Sobolev's inequality for an ellipsoidal well

A particle in three dimensions has H = −∇² − λv (ħ²/2m = 1), with v = 1/(s + 1)⁶ and s² = 2x² + 2xy + 3y² + 9z². Enclose the coupling λ* above which it binds.

Bounds are rounded outwards (lower ones down, upper ones up). Their gap and ratio come from the rounded numbers as printed.

Sobolev's inequality ∫|∇ψ|² ≥ 3(π/2)^(4/3)‖ψ‖₆² and Hölder's exclude binding while λ(∫v^(3/2))^(2/3) ≤ 3(π/2)^(4/3). The form s² has the matrix [[2, 1, 0], [1, 3, 0], [0, 0, 9]], with determinant 45 and trace 14. As ∫s²v^(3/2) ds = 1/168, ∫v^(3/2) = 4π·(1/168)/√45 = √5·π/630, and λ* ≥ 3(19845π²/4)^(1/3) > 109.75.

For a trial function f(s), cut off far out, |∇s|² averages to a third of the trace. Here f = 1/(s + 1) has ∫s²f′² ds = 1/3 and ∫s²vf² ds = 1/105, so λ* ≤ (14/3)·(1/3)/(1/105) = 490/3 < 163.34.

So 109.75 ≤ λ* ≤ 163.34, a gap of 33% of the upper bound. The bounds' ratio is 1.49, of which a factor 1.31 is the arithmetic over the geometric mean of the matrix's eigenvalues.